The saturation field of the periodic Anderson model on the square lattice

Spin-½ electrons move on an infinite two-dimensional lattice. Each site i also has a second orbital, labelled i′. The bond vectors, in the lattice basis, are (1,0), (0,1). Each site has four bonds.

  H = −Σ_bonds t T_ij + Σ_sites [U₂ d_i′ + ε′ n_i′ − v T_ii′],

with T_ij = Σ_σ (c†_iσ c_jσ + h.c.), n_i = n_i↑ + n_i↓ and d_i = n_i↑ n_i↓. Here t = 1, U₂ = 8, ε′ = −4 and v = 1. There are n = 2 electrons per site. A field adds −ω times the total Sᶻ. What is the least ω = ω_c at which the state with all spins up is a ground state?

Bounds are rounded outwards (lower ones down, upper ones up), and Lanczos's values of Δ up. Percentages come from the printed bounds.

A lower bound on ω_c. The polarized state cannot hop, and is an eigenstate of H with energy −4 per site. If one flipped spin changes H by Δ, a dilute gas of them wins for ω < −Δ. Apply S⁻_i, summed over the cells R with phase exp(ik·R) at k = (π, π). Lanczos's recursion from this state has the diagonal elements 0, 4/9, 5288/8595, ≈1.2280, ≈1.0042 and squared couplings 18, 1910/81, ≈20.475, ≈23.103. Numbers marked ≈ are rounded from exact fractions, which the later steps use. Two vectors give Δ = 2/9 − √(4/81 + 18) ≤ −4.0262, and further ones −6.0591, −6.8938 and −7.3392.
A larger basis has every configuration, up to translation, that H reaches in a few steps from a flip within one site. With 148 of them, the lowest Δ is about −1.107 at k = (0, 0), −3.084 at (0, π/2), −4.155 at (0, π), −3.961 at (π/3, π/3), −6.543 at (2π/3, 2π/3), −6.459 at (π, π/2) and −7.494 at (π, π). At k = (π, π) the proved bounds are:
steps | configurations | ω_c is at least
1 | 16 | 4.3283
2 | 44 | 6.2801
3 | 88 | 7.0934
4 | 148 | 7.4942
6 | 316 | 7.8561
9 | 688 | 8.0534
10 | 844 | 8.0866
The flip can also fall apart. A hole at k = (π, π) changes H by at most −4.1231, and a distant down electron at k = (0, 0) by at most −4.1231, so ω_c ≥ 8.2462, which is better.

An upper bound. Spread the terms of one cell of H − ωSᶻ over equivalent places in a cluster operator h. The whole is then a positive sum of symmetric copies of h, so if all spins up is lowest in each, it is an exact ground state. The table has the least ω for which this was proved, with each type of term's total shared equally and with the shares optimized. Sites are named by position, so 10 is the site at (1,0).
row | sites | bonds | equal weights | optimized | excess over 8.2462 | seconds
(a) | 00 01 | 1 | 8.248 | 8.248 | 0.022% | <0.1
(b) | 00 01 10 | 2 | 8.726 | 8.248 | 0.022% | 0.3
(c) | 00 01 10 11 | 4 | 8.248 | 8.248 | 0.022% | 6
(d) | 00 01 02 11 | 3 | 9.468 | 8.248 | 0.022% | 12

Row (a), with sites numbered from 1 as listed, has bonds 12. At ω = 8.25, take
  h = −(T_11′ + T_22′)/2 − 2 T_12 + 8(d_1′ + d_2′)/2 − 4(n_1′ + n_2′)/2 − 8.25(Sᶻ_1 + Sᶻ_2)/2 − 8.25(Sᶻ_1′ + Sᶻ_2′)/2.
All spins up has −12.25. With Sᶻ lower by ½, 1, 3/2, … the lowest levels exceed that by about 0.001, 0.001, 3.45, 4.12, 7.58, 8.25, 12.38, 16.50. So ω_c ≤ 8.25. The table's 8.248 has a separate certificate, not shown, with less rounded coefficients.

Once optimized, all rows tie. Result: 8.2462 ≤ ω_c ≤ 8.248. So no larger complex can lie more than 0.0018 per flip below the best of the trial states. The upper bound comes from the separate certificate for row (a).